Two-sided Dirac bounds for a muon bound to a Gaussian Ba nucleus

In the continuum in three dimensions (ħ = c = 1, unit mass), the radial Dirac equations are G′ + κG/r = (1 + E − V)F and F′ − κF/r = (1 − E + V)G, with V = −0.409 erf(0.48r)/r. This models a fixed nucleus with Z = 56, with rounded parameters and no other forces, and mc² is taken as 105.7 MeV. Bound the lowest level above −1 for κ = −1 (1s1/2), κ = −2 (2p3/2) and κ = 1 (2p1/2). Errors are relative to the binding energy 1 − E.

Bounds are rounded outwards (lower ones down, upper ones up). Errors come from the printed numbers.

Eliminating F shows that Q = ∫[(G′ + κG/r)²/(1 + E − V) + (1 − E + V)G²] dr vanishes on an eigenfunction. Its denominator is positive for E > −1, as V ≤ 0. Completing the square with any guess y(r) for −F/G gives Q ≥ ∫(1 + y²)(L − E)G² dr, where L = V + (1 − y² + y′ − 2κy/r)/(1 + y²). So E ≥ inf L. Since Q falls as E rises, any G with Q < 0 at a trial energy under 1 puts a level below it (Talman's minimax). Averages are taken in G². From a simple start, and with coefficients from convex optimization, each step adds the term that does best and can be rounded and proved in interval arithmetic, with near ties going to the shorter formula. A few of the others, picked by rank, are compared with it, using unrounded and uncertified optima. The tables give L at a few radii, the lower bound's error, and the time to round and prove it. Errors are measured from the middle of a validated node count's interval.

Take κ = −1 (1s1/2). As V ≥ −0.409/r, E ≥ √(1 − 0.409²) ≥ 0.9125 (47%).
1. With y = 0.16, L = V + (0.9744 + 0.32/r)/1.0256 ≥ 0.9234, tightest at r ≈ 3.0.
2. Adding e^(−0.5r) removes 90% of the error. That gain would be 80% as large with r/(25 + r²) and 31% with r e^(−2r). With y = 0.164 − 0.164e^(−0.5r), y′ + 2y/r = 0.328/r + 0.082(r − 4)e^(−0.5r)/r and L ≥ 0.9389, tightest at r ≈ 3.0 and 7.2.
3. Adding e^(−2r) removes 56% of the error. That gain would be 99% as large with 1/(0.5 + r) and 8.2% with 1/(10 + r). With y = 0.1627 − 0.189e^(−0.5r) + 0.032e^(−2r), y′ + 2y/r = 0.3254/r + 0.0945(r − 4)e^(−0.5r)/r + 0.064(1/r − 1)e^(−2r) and L ≥ 0.9399, tightest at r ≈ 2.2 and 7.8.
4. Adding r/(100 + r²) removes 38% of the error. That gain would be 94% as large with r e^(−0.5r) and 39% with r/(20 + r). With y = 0.175 − 0.207e^(−0.5r) + 0.045e^(−2r) − 0.287r/(100 + r²), y′ + 2y/r = 0.35/r + 0.1035(r − 4)e^(−0.5r)/r + 0.09(1/r − 1)e^(−2r) − 0.287(300 + r²)/(100 + r²)² and L ≥ 0.94019, tightest at r ≈ 2.5 and 6.6.
A node count gives 0.94067122 < E < 0.94067123.
step | L(0.9) | L(2.5) | L(4.6) | L(7.8) | L(10) | error | time
1 | 1.0883 | 0.9260 | 0.9292 | 0.9376 | 0.9404 | 29% | 20 ms
2 | 0.9682 | 0.9396 | 0.9395 | 0.9390 | 0.9397 | 3.0% | 0.1 s
3 | 0.94185 | 0.94002 | 0.94127 | 0.93992 | 0.94039 | 1.3% | 0.1 s
4 | 0.94132 | 0.94020 | 0.94069 | 0.94040 | 0.94137 | 0.81% | 0.4 s
G = r e^(−0.27r) has ⟨V⟩ ≈ −0.093812 and ⟨0.27²/(1.9421 − V)⟩ ≈ 0.035826, whose sum is below −0.0579, so E ≤ 0.9421 (2.4%). G = r e^(−0.329√(r² + 6.25)) has ⟨V⟩ ≈ −0.097603507 and ⟨(0.329r/√(6.25 + r²))²/(1.9406787 − V)⟩ ≈ 0.038282189, whose sum is below −0.0593213, so E ≤ 0.9406787 (0.013%). The Schrödinger equation gives about 0.941113, rest mass included, which these bounds exclude even without the node count.

Take κ = −2 (2p3/2). As V ≥ −0.409/r, E ≥ √(1 − (0.409/2)²) ≥ 0.97886 (1.3%).
1. With y = 0.1033, L = V + (0.98932911 + 0.4132/r)/1.01067089 ≥ 0.97885, tightest at r ≈ 6.3.
2. Adding e^(−0.5r) removes 28% of the error. That gain would be 27% as large with r/√(0.25 + r²). With y = 0.1029 − 0.03e^(−0.5r), y′ + 4y/r = 0.4116/r + 0.015(r − 8)e^(−0.5r)/r and L ≥ 0.97893, tightest at r ≈ 4.2 and 14.
A node count gives 0.97913121 < E < 0.97913122.
step | L(3) | L(6.8) | L(11) | L(18) | L(30) | error | time
1 | 0.98451 | 0.97886 | 0.97887 | 0.97887 | 0.97888 | 1.3% | 20 ms
2 | 0.98143 | 0.97912 | 0.97896 | 0.97895 | 0.97899 | 0.96% | 0.1 s
G = r² e^(−0.2r) has ⟨V⟩ ≈ −0.04065725 and ⟨0.2²/(1.979149 − V)⟩ ≈ 0.01980617, whose sum is below −0.020851, so E ≤ 0.979149 (0.085%). G = r² e^(−0.205√(r² + 1.44)) has ⟨V⟩ ≈ −0.041291619 and ⟨(0.205r/√(1.44 + r²))²/(1.9791342 − V)⟩ ≈ 0.020425724, whose sum is below −0.0208658, so E ≤ 0.9791342 (0.014%).

Take κ = 1 (2p1/2).
1. With y = −1.364/r + 0.096, y′ − 2y/r = 4.092/r² − 0.192/r and L ≥ 0.9774, tightest at r ≈ 9.1.
2. Adding r/(0.25 + r²) removes 85% of the error. That gain would be 99% as large with 1/(0.5 + r). With y = −1.36/r + 0.101 − 0.0797r/(0.25 + r²), y′ − 2y/r = 4.08/r² − 0.202/r + 0.3188(1 + 12r²)/(1 + 4r²)² and L ≥ 0.97834, tightest at r ≈ 3.8 and 11.
3. Adding r/√(25 + r²) removes 63% of the error. That gain would be 63% as large with r/(100 + r²). With y = −1.2/r + 0.14 − 0.3136r/(0.25 + r²) − 0.03562r/√(25 + r²), y′ − 2y/r = 3.6/r² − 0.28/r + 1.2544(1 + 12r²)/(1 + 4r²)² + 0.03562(25 + 2r²)/(25 + r²)^(3/2) and L ≥ 0.978444, tightest at r ≈ 3.8, 11 and ∞.
A node count gives 0.97850591 < E < 0.97850592.
step | L(3) | L(6.5) | L(11) | L(17) | L(30) | error | time
1 | 0.9875 | 0.9779 | 0.9776 | 0.9783 | 0.9794 | 5.1% | 0.1 s
2 | 0.97901 | 0.97857 | 0.97834 | 0.97847 | 0.97883 | 0.77% | 0.2 s
3 | 0.978940 | 0.978534 | 0.978445 | 0.978473 | 0.978490 | 0.29% | 0.4 s
G = r² e^(−0.21r) has ⟨V⟩ ≈ −0.04264825 and ⟨(3/r − 0.21)²/(1.978517 − V)⟩ ≈ 0.02116482, whose sum is below −0.021483, so E ≤ 0.978517 (0.052%). G = r² e^(−0.213√(r² + 1.44)) has ⟨V⟩ ≈ −0.042842547 and ⟨(3/r − 0.213r/√(1.44 + r²))²/(1.978511 − V)⟩ ≈ 0.021353452, whose sum is below −0.021489, so E ≤ 0.978511 (0.024%).

Without the node counts, the best bounds above put E(−2) − E(−1) between 4.043 and 4.117 MeV, and E(1) − E(−2) between −0.073 and −0.044 MeV, which fixes the sign of this spin–orbit splitting.